Tangent bounds for a 2D quantum dot with 12 electrons (6 up, 6 down) at coupling 2

In the 2D continuum and in oscillator units, 12 electrons (6 up, 6 down) have H = Σ (pᵢ² + rᵢ²)/2 + Σ 2/rᵢⱼ, with 66 pairs. Bound the lowest energy E.

Final and intermediate bounds are rounded outwards (lower ones down, upper ones up), with their coefficients rounded in the safe direction. Gaps come from the printed bounds.

1. No repulsion. The shells hold 1, 2, 3 up and 1, 2, 3 down, with 16 quanta in all, so E ≥ 16 + 12 = 28.

2. One tangent. 1/r is convex in r², so 1/r ≥ 3/(2d) − r²/(2d³) for any d > 0, which leaves a solvable oscillator. The sum of rᵢⱼ² is the particle number times the sum of squared distances from the centre of mass, so only the relative modes soften, to a frequency Ω. Here Ω² = 1 − 24/d³ and the constant is 198/d. Filling shells, the relative modes give at least 27Ω. At and near the optimized d:
d = 3.16: Ω = √(1 − 24/3.16³) ≥ 0.4892 and E ≥ 1 + 27·0.4892 + 198/3.16 ≥ 76.86
d = 4: Ω = √(1 − 24/4³) ≥ 0.7905 and E ≥ 1 + 27·0.7905 + 198/4 ≥ 71.84

3. A determinant. Fill the unit oscillator's orbitals, labelled by right and left circular quanta: (0,0) (1,0) (0,1) (2,0) (1,1) (0,2) for both spins. The pair distribution follows from the form factors ⟨a|e^(ik·r)|b⟩, quoted without e^(−x/2), where x = k²/2. Each mode contributes the Laguerre polynomial Lₙ(y) on the diagonal, and the squared modulus (m!/n!)y^(n−m)[Lₘ^(n−m)(y)]² between m < n quanta, with y = x/2.
The diagonal form factors sum to 12 − 8x + x², whose square is 144 − 192x + 88x² − 16x³ + x⁴.
Exchange removes the sum of all squared moduli, 6 + 4x² − x³ + x⁴/4 (each spin).
Halving the rest, Σ⟨e^(ik·rᵢⱼ)⟩ = (66 − 96x + 40x² − 7x³ + x⁴/4)e^(−x). By Fourier transformation, xʲe^(−x) adds to ⟨rˢ⟩ the Gaussian's value times (−s/2)(1 − s/2)…(j − 1 − s/2).
In Σ⟨1/rᵢⱼ⟩ the powers of x count as 1, 1/2, 3/4, 15/8, … times √(π/2), which gives (66 − 48 + 30 − 105/8 + 105/64)·√(π/2) ≤ 45.766.
No particle can lose a quantum, so the centre of mass is in its ground state, and the relative motion has the oscillator energy 16 + 11 = 27, half of it kinetic.

4. The upper bound. Stretching only the relative coordinates by t gives ⟨H⟩ ≤ 1 + 27/(2t²) + 27t²/2 + 91.532/t. At t = 1.6, E ≤ 98.05.

Result: 76.86 ≤ E ≤ 98.05. The gap is 30.2% of the trial energy's rise above step 1, 70.05. The trial state's pairs have an rms distance of 1.6·√(12·27/66) ≈ 3.55 and a mean 1/r of 0.433, where step 2's tangent at d = 3.16 credits them with 0.275.

The single tangent and the same determinant at other couplings, with gaps relative to the upper bound's rise above 28:
Coupling 0.4: 39.323 ≤ 1 + 27·√(1 − 4.8/2.45³) + 39.6/2.45 ≤ E ≤ 1 + (27/2)(1.16² + 1/1.16²) + 18.3064/1.16 ≤ 44.980, a gap of 33.3%
Coupling 1.2: 59.28 ≤ 1 + 27·√(1 − 14.4/2.84³) + 118.8/2.84 ≤ E ≤ 1 + (27/2)(1.4² + 1/1.4²) + 54.9192/1.4 ≤ 73.58, a gap of 31.4%
Coupling 3: 96.66 ≤ 1 + 27·√(1 − 36/3.5³) + 297/3.5 ≤ E ≤ 1 + (27/2)(1.8² + 1/1.8²) + 137.298/1.8 ≤ 125.19, a gap of 29.4%
Coupling 5: 131.62 ≤ 1 + 27·√(1 − 60/4.04³) + 495/4.04 ≤ E ≤ 1 + (27/2)(2.1² + 1/2.1²) + 228.83/2.1 ≤ 172.57, a gap of 28.3%
Coupling 10: 204.4 ≤ 1 + 27·√(1 − 120/5³) + 990/5 ≤ E ≤ 1 + (27/2)(2.6² + 1/2.6²) + 457.66/2.6 ≤ 270.29, a gap of 27.2%

Second case. 12 electrons (6 up, 6 down) have H = Σ (pᵢ² + rᵢ²)/2 + Σ 1/(4rᵢⱼ), with 66 pairs.

1. No repulsion. As in the last case.

2. One tangent. Here Ω² = 1 − 3/d³ and the constant is 24.75/d. Filling shells, the relative modes give at least 27Ω. At and near the optimized d:
d = 2.1: Ω = √(1 − 3/2.1³) ≥ 0.8222 and E ≥ 1 + 27·0.8222 + 24.75/2.1 ≥ 34.985
d = 2.36: Ω = √(1 − 3/2.36³) ≥ 0.8785 and E ≥ 1 + 27·0.8785 + 24.75/2.36 ≥ 35.206
d = 3: Ω = √(1 − 3/3³) ≥ 0.9428 and E ≥ 1 + 27·0.9428 + 24.75/3 ≥ 34.705

3. A determinant. As in the last case.

4. The upper bound. Stretching only the relative coordinates by t gives ⟨H⟩ ≤ 1 + 27/(2t²) + 27t²/2 + 11.442/t. At t = 1.1, E ≤ 38.894.

Result: 35.206 ≤ E ≤ 38.894. The gap is 33.9% of the trial energy's rise above step 1, 10.894. The trial state's pairs have an rms distance of 1.1·√(12·27/66) ≈ 2.44 and a mean 1/r of 0.630, where step 2's tangent at d = 2.36 credits them with 0.409.

The single tangent and the same determinant at other couplings, with gaps relative to the upper bound's rise above 28:
Coupling 0.05: 29.4792 ≤ 1 + 27·√(1 − 0.6/2.25³) + 4.95/2.25 ≤ E ≤ 1 + (27/2)(1.02² + 1/1.02²) + 2.2883/1.02 ≤ 30.2647, a gap of 34.7%
Coupling 0.15: 32.379 ≤ 1 + 27·√(1 − 1.8/2.3³) + 14.85/2.3 ≤ E ≤ 1 + (27/2)(1.06² + 1/1.06²) + 6.8649/1.06 ≤ 34.660, a gap of 34.2%
Coupling 0.375: 38.646 ≤ 1 + 27·√(1 − 4.5/2.43³) + 37.125/2.43 ≤ E ≤ 1 + (27/2)(1.15² + 1/1.15²) + 17.16225/1.15 ≤ 43.986, a gap of 33.4%
Coupling 0.625: 45.247 ≤ 1 + 27·√(1 − 7.5/2.57³) + 61.875/2.57 ≤ E ≤ 1 + (27/2)(1.23² + 1/1.23²) + 28.60375/1.23 ≤ 53.603, a gap of 32.6%
Coupling 1.25: 60.44 ≤ 1 + 27·√(1 − 15/2.86³) + 123.75/2.86 ≤ E ≤ 1 + (27/2)(1.4² + 1/1.4²) + 57.2075/1.4 ≤ 75.22, a gap of 31.3%